A donor in a parabolic dot

The confinement has ω_x = 0.1, ω_y = 0.25 and ω_z = 2. In effective atomic units and without spin, H = ½p² + 0.005x² + 0.03125y² + 2z² − 1/r. Enclose E, the lowest level with even parity under x → −x, odd parity under y → −y and odd parity under z → −z, in the 3D continuum.

Bounds, including intermediate ones, are rounded outwards (lower ones down, upper ones up), and each ε up to which W ≥ 0 is proved is rounded down. Gaps and percentages come from the printed numbers.

Expanded, H = H₀ − 1/r with H₀ = ½p² + 0.005x² + 0.03125y² + 2z². Its normal modes have Ω = 0.1 along x; Ω = 0.25 along y, with one quantum of 0.25 for the odd parity; Ω = 2 along z, with one quantum of 2 for the odd parity. So its spectrum in the sector starts at E₀ = 3.425.

Dropping the harmonic terms leaves the Coulomb level n = 3, so E ≥ −1/18. Giving 0.085p² to the attraction puts its level n = 3 at −(1/18)/0.17. Then H₀ − 0.085p² starts at 3.425·√0.83 ≥ 3.1203. Together, E ≥ 2.7935. From above, the trial function r² e^(−λr) with nℓ, abs(m) = 3d, 1 has ⟨H⟩ = 0.5λ² − (1/3)λ + 12.1975/λ², and λ = 2.3 gives E ≤ 4.1841.

To prove E ≥ ε, show that H − ε has no negative eigenvalue. For a share t of the kinetic energy, write H − ε = [t(p² + λ²)/2 − 1/r] + W. The bracket is diagonal in the Sturmians, which are Coulomb functions with the common exponent λ and ⟨1/r⟩ = 1. Its entries are tλn − 1, with n = radial nodes + ℓ + 1, so only the first few are negative. If W ≥ 0, then W ≥ WP(PWP)⁻¹PW for any projector P (Aronszajn), and with P on a few Sturmians that leaves a finite matrix. For one function φ, with w = ⟨s, Wφ⟩ on each Sturmian s, the determinant changes sign, so that one negative eigenvalue is lifted, if ⟨φ, Wφ⟩ + Σw²/(tλn − 1) < 0. Sturmians left out of a table have w = 0.

Take t = 0.111, λ = 2.5 and ε = 2.88. Then H₀ − 0.0555p² starts at 3.425·√0.889 ≥ 3.2293. That is at least ε + tλ²/2 = 3.226875, so W ≥ 0. For the single Sturmian φ with nℓ, abs(m) = 3d, 1,
  Wφ = [6.6675/r − 6.005 + 0.005x² + 0.03125y² + 2z²]φ.
The table has each operator's element between s and φ at λ = 1. By scaling, w is their sum with the weights −6.005/2.5 = −2.402, 0.005/2.5³ = 0.00032, 0.03125/2.5³ = 0.002 and 2/2.5³ = 0.128, plus 6.6675 for s = φ.
s (nℓ, abs(m)) | overlap | x² | y² | z² | w | tλn − 1 | w²/(tλn − 1)
3d, 1 | 3 | 6 | 18 | 18 | 1.803 | −0.1675 | −19.41
4d, 1 | −√6/2 | −3√6 | −9√6 | −9√6 | 0.07358 | 0.11 | 0.04922
5d, 1 | 0 | 6√21/7 | 18√21/7 | 18√21/7 | 1.533 | 0.3875 | 6.065
5g, 3 | 0 | 15√2/2 | −15√2/2 | 0 | −0.01782 | 0.3875 | 8.2e-4
5g, 1 | 0 | −15√14/14 | −45√14/14 | 30√14/7 | 2.027 | 0.3875 | 10.60
6d, 1 | 0 | −3√14/14 | −9√14/14 | −9√14/14 | −0.3130 | 0.665 | 0.1473
6g, 3 | 0 | −3√5/2 | 3√5/2 | 0 | 0.005635 | 0.665 | 4.8e-5
6g, 1 | 0 | 3√35/14 | 9√35/14 | −6√35/7 | −0.6411 | 0.665 | 0.6181
The last column and ⟨φ, Wφ⟩ = 1.803 add up to −0.13 < 0. That lifts the bracket's only negative entry, so E ≥ 2.88.

Now P takes all Sturmians with n ≤ N. The upper bound is Rayleigh–Ritz's in the same shells, with its own λ, and both are checked in interval arithmetic.
N | functions | λ | t | lower | upper | gap/binding | seconds, given λ
3 | 1 | 2.6 | 0.105 | 2.88 | 4.2 | 3.2 | 0.04
4 | 2 | 2.1 | 0.13 | 2.90 | 3.99 | 2.7 | 0.02
5 | 5 | 2.8 | 0.084 | 2.938 | 3.42 | 1.2 | 0.02
7 | 14 | 2.8 | 0.08 | 2.971 | 3.18 | 0.51 | 0.02
9 | 30 | 2.5 | 0.089 | 2.990 | 3.090 | 0.25 | 0.03
12 | 70 | 3 | 0.0665 | 3.0089 | 3.044 | 0.086 | 0.04
16 | 168 | 4 | 0.042 | 3.0141 | 3.0214 | 0.018 | 0.08
22 | 440 | 4 | 0.0419 | 3.01679 | 3.01733 | 0.0013 | 1
The binding energy obeys 0.40767 ≤ E₀ − E ≤ 0.40821, and relative gaps use its lower end. The earlier lower bounds fall short of the best upper one by 754% (free atom), 55% (shared kinetic energy) and 34% (one-function projection).

Keeping only the lowest angular momenta, at N = 16 and the same λ, with t searched afresh:
max ℓ | its weight in ψ at N = 22 (uncertified) | lower | upper
2 | 0.5209 | 2.86 | 3.92
4 | 0.2985 | 2.948 | 3.36
6 | 0.1192 | 2.985 | 3.16
8 | 0.0416 | 3.001 | 3.079
10 | 0.0136 | 3.0088 | 3.044

At N = 16 and λ = 4, a small t leaves more Sturmians with tλn < 1, and a large t makes W ≥ 0 fail sooner:
t | 1/(tλ) | W ≥ 0 is proved up to ε = | lower
0.004 | 62.5 | 3.3861 | none found
0.01 | 25.0 | 3.3278 | none found
0.02 | 12.5 | 3.2305 | 2.84
0.042 | 5.95 | 3.0163 | 3.0141
0.084 | 2.98 | 2.6059 | 2.605

The best Ritz function's moments (uncertified), with the first trial's in brackets, are ⟨1/r⟩ ≈ 0.459 (0.767), ⟨x²⟩ ≈ 2.05 (0.378), ⟨y²⟩ ≈ 4.27 (1.13) and ⟨z²⟩ ≈ 0.740 (1.13).

Other levels, bounded the same way:
sector | level | lower | upper | level − E ≥ | ≤
even in x, even in y, even in z | 1 | 0.17343 | 0.17344 | −2.84390 | −2.84335
even in x, even in y, odd in z | 1 | 2.50897 | 2.50906 | −0.50836 | −0.50773
odd in x, even in y, even in z | 1 | 0.89130 | 0.89220 | −2.12603 | −2.12459

Varying a factor on the confining frequencies:
factor | E₀ | binding at least | at most
0.3 | 1.0275 | 0.24610 | 0.24618
0.7 | 2.3975 | 0.34925 | 0.34991
1 | 3.425 | 0.40767 | 0.40821
1.4 | 4.795 | 0.4720 | 0.4744